A Delsarte–Yudin test of a Reed–Solomon code of length 12 and dimension 3 over GF(11) as a ground state of 1/(r² + 1) on S¹¹⁹

N = 1331 classical particles lie on the unit sphere in ℝ¹²⁰, and r is the chord between two. The energy E sums 1/(r² + 1) over all 885115 pairs, and E₀ is its minimum. The candidate is the values of all polynomials of degree below 3 over GF(11) at 11 fixed points, followed by the coefficient of degree 2, with each symbol replaced by a vertex of a regular simplex in ℝ¹⁰ centred at 0 and the whole vector normalized.

Bounds are rounded outwards (lower ones down, upper ones up). Unlike other decimals, differences from a bound (also as percentages) use its printed value.

Words that differ in w places have the inner product 1 − (11/120)w. Any 3 symbols determine a word, so inclusion–exclusion counts its partners as 660 at w = 10, 120 at w = 11, 550 at w = 12.

With t = x·y = 1 − r²/2, a pair has f(t) = 1/(3 − 2t). The zonal polynomials of S¹¹⁹ are P₁ = t, P₂ = (120t² − 1)/119, P₃ = (122t³ − 3t)/119, P₄ = (15128t⁴ − 732t² + 3)/14399, P₅ = (15624t⁵ − 1240t³ + 15t)/14399, … Decimals are calculated from unrounded values, and then rounded.
t | partners n | f | P₂ | P₃ | P₄ | P₅
−1/10 | 550 | 5/16 | 1/595 | 89/59500 | −29/148750 | −43/1487500
−1/120 | 120 | 60/181 | −1/120 | 181/864000 | 5309/25920000 | −8.6314×10⁻⁶
1/12 | 660 | 6/17 | −1/714 | −155/102816 | −29/308448 | 1/24192
So E/N = ½ Σ n f = 10944155/49232. The candidate's structure factors S_k = 1 + Σ n P_k are S₁ = 0, S₂ = 0, S₃ = 81191/95200, S₄ = 0.85530, S₅ = 1.0103, so it's a 2-design. Any configuration's S_k are sums of squares, and for h = Σ c_k P_k,
2E/N = 1331c₀ − h(1) + Σ n (f − h) + Σ_(k≥1) c_k S_k.
A bound needs h ≤ f and c₁, c₂, … ≥ 0.

Interpolating f at its own −1/10, −1/10, −1/120, −1/120, 1/12, 1/12 gives Newton coefficients 5/16, 25/128, 375/2896, 5625/65522, 33750/556937, 0.042775986, and h = 0.33458147 + 0.22469362 P₁ + 0.15009322 P₂ + 0.099662277 P₃ + 0.063107728 P₄ + 0.039422134 P₅. It proves E₀/N ≥ 222.2081, and misses the candidate by (c₃S₃ + c₄S₄ + c₅S₅)/2 ≈ 0.089.

In an ideal 3-design, the 1330 partners would have Σt = −1, Σt² = 1211/120, Σt³ = −1. Gauss quadrature puts them at the roots of 145200t² + 14280t − 1091, that is at −0.1488, 0.0505, with weights 341.89, 988.11. Let h touch f nearby. The divided differences of f at −2/13, −2/13, 1/15, 1/15 are
order 0: 13/43, 13/43, 15/43, 15/43
order 1: 338/1849, 390/1849, 450/1849
order 2: 10140/79507, 11700/79507
order 3: 0.088978563
Newton's products expand as
t + 2/13 = 2/13 + P₁
(t + 2/13)² = 649/20280 + (4/13) P₁ + (119/120) P₂
(t + 2/13)²(t − 1/15) = 131/304200 + (8581/309270) P₁ + (5593/23400) P₂ + (119/122) P₃
So h = 0.33456861 + 0.22451214 P₁ + 0.14774054 P₂ + 0.086790566 P₃. The slack f − h = (304200/3418801)(t + 2/13)²(t − 1/15)²/(3/2 − t) is nonnegative on [−1, 1). Hence E₀/N ≥ (1331c₀ − h(1))/2 ≈ (1331 × 0.33456861 − 0.7936119)/2, and
222.2586 ≤ E₀/N ≤ 222.2976.

These bounds differ by 0.0390, which is 20% of the 0.199 saved over random positions. Of the slack, 3.2% comes from t = −1/10, 1.1% from t = −1/120, 0.8% from t = 1/12 and 94.9% from S₃.

Lower degrees give 221.55 (degree 1, contacts at −0.001) and 222.00 (degree 2, contacts at −1, 0.007).